Choosing moments to bound the energy of a seven-site cluster with 10 bonds in the Hubbard model

The seven sites have one orbital each, and the 10 bonds are 1–2–…–7, 1–6, 2–5, 2–7 and 3–6. The Hamiltonian is H = −t Σ hᵢⱼ + U Σ nᵢ↑nᵢ↓, where hᵢⱼ = Σσ (c†ᵢσ cⱼσ + h.c.) hops along a bond. Here t = 1 and U = 2, so energies are in units of t.

E₀ is the lowest energy of this finite lattice model with four electrons. Which of 10 families of constraints raise a lower bound on it most cheaply?

Bounds are rounded outwards (lower ones down, upper ones up), and in the table of candidates, shares between 1.5% and 2% are rounded down. Unless stated otherwise, gaps and percentages come from the printed numbers.

The one-electron levels are ±3.020, ±0.936 and 0 (three times), so four free electrons close a shell below a gap of 0.936, at a total of −7.91. With the interaction, the best determinant found gives E₀ ≤ −6.69997, and a Lanczos vector of spin 0 over 441 determinants gives E₀ ≤ −6.98625. Their difference, 0.28628, serves as the correlation energy.

A ground state makes the matrix ⟨A†B⟩ positive semidefinite for A, B in any list of operators, and has ⟨A†(Σnᵢ − 4)⟩ = 0, so the least ⟨H⟩ under these conditions is a lower bound. The first list has 1, cᵢσ, nᵢ, nᵢ↑nᵢ↓, cᵢ↑cᵢ↓, the spins Sᵢ and their adjoints. Averaging over spin rotations and the eight permutations of the sites that preserve H leaves 68 unknown moments, and the bound is −7.91376, which up to rounding is no better than dropping the interaction. No state has the optimal moments found. They make site 4 empty, single and double with probabilities p₀ = 0.0003, p₁ = 0.9997 and p₂ = 0.0000, for which Cauchy–Schwarz limits √(⟨h₃₄⟩² + ⟨h₄₅⟩²) to √(8p₁)(√p₀ + √p₂) = 0.05, yet they have √(1.220² + 1.220²) = 1.73.

At site 3 the equations of motion are
  [c₃↑, H] = −c₂↑ − c₄↑ − c₆↑ + 2n₃↓c₃↑,
  [n₃↓c₃↑, H] = 2n₃↓c₃↑ − (n₃↓c₂↑ − S⁻₃c₂↓ + c†₂↓c₃↑c₃↓) − (n₃↓c₄↑ − S⁻₃c₄↓ + c†₄↓c₃↑c₃↓) − (n₃↓c₆↑ − S⁻₃c₆↓ + c†₆↓c₃↑c₃↓).
They suggest some of these 10 candidates, each taken together with adjoints, spin-rotated images and i ↔ j:
- Hubbard operators: nᵢ↓cᵢ↑ on the 7 sites
- bond hops: c†ᵢσ cⱼσ′ on the 10 bonds
- bond pairs: cᵢσ cⱼσ′ on the 10 bonds
- spin-dressed electrons: Sᶻᵢcⱼ↑ + S⁻ᵢcⱼ↓ on the 10 bonds
- pair-dressed holes: c†ⱼ↓cᵢ↑cᵢ↓ on the 10 bonds
- spin-3/2 operators: S⁺ᵢcⱼ↓ on the 10 bonds
- assisted hops: Σσ (nᵢ,−σ − ½)c†ᵢσ cⱼσ on the 10 bonds
- distant spin dressings: Sᶻᵢcₖ↑ + S⁻ᵢcₖ↓ on the 9 pairs i, k two bonds apart
- distant hops: c†ᵢσ cₖσ′ on the 9 pairs i, k two bonds apart
- two-site density matrices: ρ ⪰ 0 on the 10 bonds

Each round tries every candidate left. The table gives the share of the remaining gap that it closes, and in brackets the moments that it adds. Of those that close at least 2% and a third of the round's largest share, the best per added moment is kept. A row ends when its family is kept. We stop after six rounds. Figures for sets whose bounds aren't printed use unrounded values.

candidate | round 1 | round 2 | round 3 | round 4 | round 5 | round 6
Hubbard operators | 83% (24)
bond hops | 50% (76) | 0% (70) | 5% (59) | 8% (43)
bond pairs | 7% (41) | 0% (35) | 0% (35) | 0% (28) | 2% (13) | 18% (2)
spin-dressed electrons | 0% (70) | 51% (83) | 69% (117)
pair-dressed holes | 48% (65) | 6% (81) | 7% (114) | 14% (127) | 26% (113) | 44% (102)
spin-3/2 operators | 0% (63) | 0% (57) | 0% (39) | 1.6% (2) | 1% (2) | 0.5% (2)
assisted hops | 19% (149) | 0% (135) | 3% (135) | 5% (135) | 13% (153) | 37% (194)
distant spin dressings | 0% (69) | 58% (71)
distant hops | 0% (78) | 0% (71) | 31% (59) | 3% (43) | 16% (56)
two-site density matrices | 24% (9) | 1% (0) | 0.3% (0) | 3% (0) | 3% (0) | 3% (0)

round | added | moments | largest block | seconds for the kept set | E₀ ≥ | gap/correlation energy
1 | Hubbard operators | 92 | 8 | 0.06 | −7.14420 | 55%
2 | distant spin dressings | 163 | 15 | 0.06 | −7.05243 | 23%
3 | spin-dressed electrons | 280 | 21 | 0.1 | −7.00648 | 7.1%
4 | bond hops | 323 | 21 | 0.2 | −7.00491 | 6.5%
5 | distant hops | 379 | 21 | 0.3 | −7.00193 | 5.5%
6 | bond pairs | 381 | 21 | 0.3 | −6.99915 | 4.5%

The distant spin dressings work together with the Hubbard operators: they raise the bound by under 0.001 in round 1, but by 0.09177 in round 2. Once the Hubbard operators are in, the gain from bond hops falls from 0.463 to under 0.001. Leaving one family out of the final set multiplies its gap by 3.1 (Hubbard operators), 2.2 (distant spin dressings), 1.71 (spin-dressed electrons), 1.52 (bond hops), 1.41 (distant hops) and 1.22 (bond pairs).

Here are some uncertified moments of the optima found, beside the symmetry-averaged trial state's. Spin correlations are left out where the energy needn't fix them yet.

moment | round 1 | round 2 | round 6 | trial state
⟨n₁⟩ | 0.531 | 0.550 | 0.552 | 0.551
⟨n₂⟩ | 0.541 | 0.508 | 0.494 | 0.493
⟨n₃⟩ | 0.552 | 0.551 | 0.553 | 0.553
⟨n₄⟩ | 0.752 | 0.783 | 0.803 | 0.807
⟨n₁↑n₁↓⟩ | 0.021 | 0.028 | 0.031 | 0.032
⟨n₂↑n₂↓⟩ | 0.032 | 0.037 | 0.038 | 0.039
⟨n₃↑n₃↓⟩ | 0.028 | 0.035 | 0.038 | 0.039
⟨n₄↑n₄↓⟩ | 0.056 | 0.085 | 0.107 | 0.111
⟨h₁₂⟩ | 0.819 | 0.827 | 0.829 | 0.831
⟨h₂₃⟩ | 0.539 | 0.521 | 0.514 | 0.510
⟨h₃₄⟩ | 1.073 | 1.115 | 1.136 | 1.143
⟨S₁·S₂⟩ | – | – | −0.073 | −0.073
⟨S₂·S₃⟩ | – | – | −0.028 | −0.027
⟨S₃·S₄⟩ | – | – | −0.159 | −0.161

The mean occupations per one-electron orbital, each rounded on its own, are:

level | round 1 | round 2 | round 6 | trial state
−3.020 | 1.989 | 1.972 | 1.967 | 1.965
−0.936 | 1.698 | 1.808 | 1.874 | 1.891
0.000 | 0.098 | 0.064 | 0.037 | 0.032
0.936 | 0.019 | 0.025 | 0.043 | 0.044
3.020 | 0.0004 | 0.002 | 0.004 | 0.004

With the multipliers checked in interval arithmetic, the families kept give −6.99915 ≤ E₀ ≤ −6.98625. For other values of U, here is the bracket with the first list and Hubbard operators, and the share of it that one more family closes.

U | −8 | −2 | 1 | 4 | 8 | 16
E₀ ≤ | −18.377 | −9.562 | −7.376 | −6.485 | −5.999 | −5.635
E₀ ≥ | −19.031 | −9.803 | −7.429 | −6.851 | −6.527 | −6.214
bond hops | 0% | 0% | 0% | 2% | 1% | 1%
bond pairs | 0% | 0% | 0% | 0% | 0% | 0%
spin-dressed electrons | 15% | 26% | 46% | 58% | 58% | 55%
pair-dressed holes | 14% | 14% | 6% | 6% | 5% | 4%
spin-3/2 operators | 0% | 0% | 0% | 0% | 0% | 0%
assisted hops | 0% | 0% | 0% | 7% | 15% | 23%
distant spin dressings | 20% | 38% | 57% | 56% | 44% | 31%
distant hops | 0% | 0% | 0% | 0.2% | 0.4% | 1%
two-site density matrices | 5% | 5% | 0% | 6% | 8% | 8%